Exactly solvable pieces for the spin-1 Heisenberg model on a modulated diamond lattice, J = (1, 3/4, 1/4, 1/2)

Spins 1 sit on an infinite diamond lattice with a periodic pattern of couplings. Its 3D cell has eight sites (A1, A2, B1, B2, C1, C2, D1, D2), and B2(0,1,0) is B2 shifted by (0,1,0) cells. Each cell's 16 bonds form four symmetry classes:
class 1, J₁ = 1: A1–B1, A1–B2, A2–B1, A2–B2(0,1,0) (making chains)
class 2, J₂ = 3/4: C1–D1, C1–D2(0,1,−1), C2–D1(0,−1,1), C2–D2(1,0,0) (making chains)
class 3, J₃ = 1/4: A1–D1(−1,0,0), A1–D2, A2–D1, A2–D2(1,1,0) (making chains)
class 4, J₄ = 1/2: B1–C1(0,0,1), B1–C2, B2–C1, B2–C2(−1,0,−1) (making chains)
H = Σ J Sᵢ·Sⱼ counts each bond once, with ħ = 1. Bound the ground-state energy per site, e.

Decimal bounds are rounded outwards (lower ones down, upper ones up). Gaps and percentages come from the printed numbers.

Let cₖ be the mean of ⟨S·S⟩ over class k. The classes have 1/2, 1/2, 1/2 and 1/2 bonds per site, so e = (1/2)c₁ + (3/8)c₂ + (1/8)c₃ + (1/4)c₄. An operator inequality on a small piece, averaged over its symmetry copies, constrains c₁, c₂, c₃ and c₄ in any state. Minimizing e under such constraints gives a lower bound. A piece's sites are numbered as listed, and a sum of spins shares its letter with its quantum number.

Single bonds allow −2 ≤ c₁, c₂, c₃, c₄ ≤ 1, so e ≥ −5/2, with the optimum c = (−2, −2, −2, −2).

Stars.
(a) On the two-arm star {C1, D1, D2(0,1,−1)}, K = S₂+S₃ and T = S₁+K give S₁·K = (1/2)T(T+1) − (1/2)K(K+1) − 1, with minimum −3 at (K, T) = (2, 1) (next −2 at (1, 0), then −1 at (1, 1) and (2, 2)). Its two bonds of class 2 give 2c₂ ≥ −3, which the last optimum's −4 violates.
(b) On the three-arm star {A1, B1, B2, D2}, K = S₂+S₃+S₄ and T = S₁+K give S₁·K = (1/2)T(T+1) − (1/2)K(K+1) − 1, with minimum −4 at (K, T) = (3, 2) (next −3 at (2, 1), then −2 at (1, 0)). Its bonds 1–2, 1–3 (class 1) and 1–4 (class 3) give 2c₁ + c₃ ≥ −4, which the last optimum's −6 violates.
(c) The three-arm star {B1, A1, A2, C2} has the levels of (b). Its bonds 1–2, 1–3 (class 1) and 1–4 (class 4) give 2c₁ + c₄ ≥ −4, which the last optimum's −6 violates.
(d) The three-arm star {C1, B2, D1, D2(0,1,−1)} has the levels of (b). Its bonds 1–3, 1–4 (class 2) and 1–2 (class 4) give 2c₂ + c₄ ≥ −4, which the last optimum's −6 violates.
By (a), (b), (c) and (d), e = (1/16)(2c₂) + (1/8)(2c₁ + c₃) + (1/8)(2c₁ + c₄) + (1/8)(2c₂ + c₄) ≥ −3/16 − 1/2 − 1/2 − 1/2 = −27/16, now at c = (−3/2, −3/2, −1, −1).

Trial states give upper bounds.
Put B1, B2, D1 and D2 down and A1, A2, C1 and C2 up in every cell. Then 4 of 4, 4 of 4, 4 of 4 and 4 of 4 bonds are antiparallel, so c = (−1, −1, −1, −1) and e ≤ −5/4 = −1.25.
On each antiparallel bond of class 1, 2 or 4, with i up and j down, now apply exp(−2iθ SˣᵢSʸⱼ), and write s = sin θ, u = cos θ. These gates commute, and a partner of spin S shortens a site's mean spin by u^(2S). Summing 2S over a site's partners gives m = 4 (A1, A2, D1, D2) and 8 (B1, B2, C1, C2). With g = uᵐ⁻¹, a gated bond's ⟨S·S⟩ is multiplied by gᵢgⱼ + s(gᵢ + gⱼ), and any other's by u^(2S) for each partner that its ends don't share:
  c₁ = −u¹⁰ − su³ − su⁷
  c₂ = −u¹⁰ − su³ − su⁷
  c₃ = −u⁸
  c₄ = −u¹⁴ − 2su⁷
At s = 0.15, c ≈ (−1.17593, −1.17593, −0.91299, −1.12977) and e ≤ −1.4255.

Each row keeps the pieces above it, except in the last column. Gaps run from the exact fractions above to the −1.4255 of the gated state, relative to its magnitude.
pieces added | inequalities kept for these pieces (the strongest for each left side) | e ≥ | gap | e ≥ from these and single bonds
single bonds | 8 | −2.5000 | 75% | −2.5000
stars | 16 | −1.6875 | 18% | −1.6875
Of the inequalities kept in all rows together, twelve aren't printed above, as no bound in the table needs them.

So −1.6875 ≤ e ≤ −1.4255. The gated state leaves slack 0.6481 in (a), 0.7352 in (b), 0.5184 in (c) and 0.5184 in (d). Multiplied by 1/16, 1/8, 1/8 and 1/8, that is 15%, 35%, 25% and 25% of the gap of 0.2620. With e ≤ −1.4255, the inequalities above force c₁ ≤ −0.601; −1.500 ≤ c₂ ≤ −0.468; c₄ ≤ 0.548.

Varying J₃ alone also uses:
  c₂ + 2c₄ ≥ −4, from equal weights on the three-arm star {C1, B2, D1, B1(0,0,−1)}
  c₂ + 2c₃ ≥ −4, from equal weights on the three-arm star {D1, A2, C1, A1(1,0,0)}
  2c₁ + 2c₃ ≥ −5, from equal weights on the four-arm star {A1, B1, B2, D2, D1(−1,0,0)}
  2c₂ + 2c₄ ≥ −5, from equal weights on the four-arm star {C1, B2, D1, B1(0,0,−1), D2(0,1,−1)}
  2c₂ + 2c₃ ≥ −5, from equal weights on the four-arm star {D1, A2, C1, A1(1,0,0), C2(0,1,−1)}
The bound is then a broken line:
J₃ | optimal c | e ≥
0 to 5/4 | (−3/2, −3/2, −1, −1) | −25/16 − (1/2)J₃
5/4 to 2 | (−1, −1, −3/2, −3/2) | −5/4 − (3/4)J₃